Is there a gap in a qutrit chain with the moves 01 ↔ 10 and 11 ↔ 20?

Each site of an infinite chain has the states |0⟩, |1⟩, |2⟩, and H = Σhᵢ, where hᵢ acts on 2 consecutive sites as P₁ + P₂ + P₃, with orthogonal projectors on
P₁: 2|01⟩ − |10⟩
P₂: |11⟩ − 2|20⟩
P₃: |21⟩
Bound Δ, the infimum of the positive spectrum over all finite defects and domain walls between zero-energy states.

All bounds are rounded outwards (lower ones down, upper ones up). The percentage width comes from the printed bounds, as does the percentage after “at least”, which is rounded down.

The moves conserve the count N(1) + 2N(2). Up to period 3, the repeating patterns on which no term acts are 0 and 2.

Upper bounds. H maps a finite defect in such patterns only to other shapes and positions of it, and any positive level among these is at least Δ (z is the Bloch phase per step, tried at ±1). A search of hundreds of defects for low levels gave these examples:
- …222 021 222… and …222 1121 222… form a closed class, which stays in place. On it 5H = [[9,−2], [−2,11]]. Here the lowest level is (10 − √5)/5 ≤ 1.553.
- …222 0 222… and …222 11 222… form a closed class, which stays in place. On it 5H = [[4,−2], [−2,6]]. Here the lowest level is (5 − √5)/5 ≤ 0.5528.
- …000 1 000… only hops, in steps of 1. On it 5H = 5 − 2z − 2z⁻¹. At z = 1 this is 1/5.

On 3 sites, h₁+h₂ splits the strings on which it acts into connected classes:
001 010 100: [[4,−2,0], [−2,5,−2], [0,−2,1]]/5, eigenvalues 0, 3/5, 7/5
011 020 101 110 200: [[5,−2,−2,0,0], [−2,4,0,0,0], [−2,0,5,−2,0], [0,0,−2,2,−2], [0,0,0,−2,4]]/5, characteristic polynomial x(625x⁴ − 2500x³ + 3525x² − 2050x + 404), eigenvalues 0, 0.416, 0.863, 1.14, 1.58
012 102 (and 1 more with this spectrum): [[4,−2], [−2,1]]/5, eigenvalues 0, 1
021 (and 3 more with this spectrum): 1
111 120 201 210: [[2,−2,−2,0], [−2,4,0,0], [−2,0,8,−2], [0,0,−2,6]]/5, characteristic polynomial 125x⁴ − 500x³ + 640x² − 280x + 16, eigenvalues 0.0668, 0.904, 1.10, 1.93
211 220: [[6,−2], [−2,4]]/5, characteristic polynomial 5x² − 10x + 4, eigenvalues (5 − √5)/5, (5 + √5)/5

A short certificate, checked exactly, is M = 0.22{h₁,h₂} + 0.4{h₂,h₃} + 0.38{h₃,h₄} + 0.55{h₁,h₃} + 0.45{h₂,h₄} + {h₁,h₄} + ΣᵢΣ_P aᵢ(P) Pᵢ ≥ 0, where h = ΣP:
projector | a₁, a₂, a₃, a₄ | 1 − Σa
P₁ | 0.08, 0.3, 0.36, 0.14 | 0.12
P₂ | 0.25, 0.24, 0.2, 0.19 | 0.12
P₃ | 0.23, 0.33, 0.3, 0.02 | 0.12
The anticommutators have total weight 1 at each distance up to 3, as in H², and farther terms commute and have products ≥ 0. So the translates of M add up to at most H² − 0.12H, and Δ ≥ 0.12.

Lower bounds. Let εₘ be the least nonzero level of m consecutive terms with open ends. Terms more than 1 apart commute, so their products are ≥ 0, and ‖h‖ ≤ 1. Squaring the block and adding its translates, as Knabe did, then gives Δ ≥ (mεₘ − 1)/(m − 1), which no length below makes positive. More flexibly, a semidefinite program makes Σᵢⱼhᵢhⱼ/(m − |i − j|) − γΣhᵢ/m + Y⊗1 − 1⊗Y ≥ 0 on the block, where Y acts on the excited states of m − 1 terms, within each class of strings that they connect. Over all translates Y cancels and only distant products are missing, so H² ≥ γH and Δ ≥ γ.
m | largest matrix | εₘ ≥ | in the class of | unknowns in Y | γ | seconds
2 | 5 | 0.0668 | 111 | 3 | fails (≈ −0.41) | 0.03
3 | 12 | 0.0548 | 0111 | 32 | 0.1933 | 0.2
4 | 30 | 0.0515 | 00111 | 227 | 0.199999 | 0.4
5 | 76 | 0.0506 | 000111 | – | not run | 0.1
6 | 196 | 0.0503 | 0000111 | – | not run | 0.5

What mattered at m = 4. Each version of that inequality is limited by a worst block state (uncertified), whose products at distance 0, 1, … add up to about the best γ, in units of its energy. With Y = 0 it has 50, 50, ≈0, ≈0% of its energy on successive terms, whereas Y forces equal shares.
version | % of its energy in the leading parts of h | products by distance | γ
Y = 0 | P₁: 48, P₂: 41, P₃: 11 | 1.000, −1.244, ≈0, ≈0 | none
no products beyond distance 1 | P₁: 65, P₂: 20, P₃: 15 | 1.000, −0.866 | 0.134
full | P₁: 100 | 1.000, −0.800, ≈0, ≈0 | 0.199999

So 0.199999 ≤ Δ ≤ 1/5, a width of under 0.001% of the upper bound. The level ε₆ ≤ 0.0504, with 42, 51, 6, 1, <1, ≈0% of its energy on successive terms, lies at least 74% below Δ: the ends put it inside the bulk gap.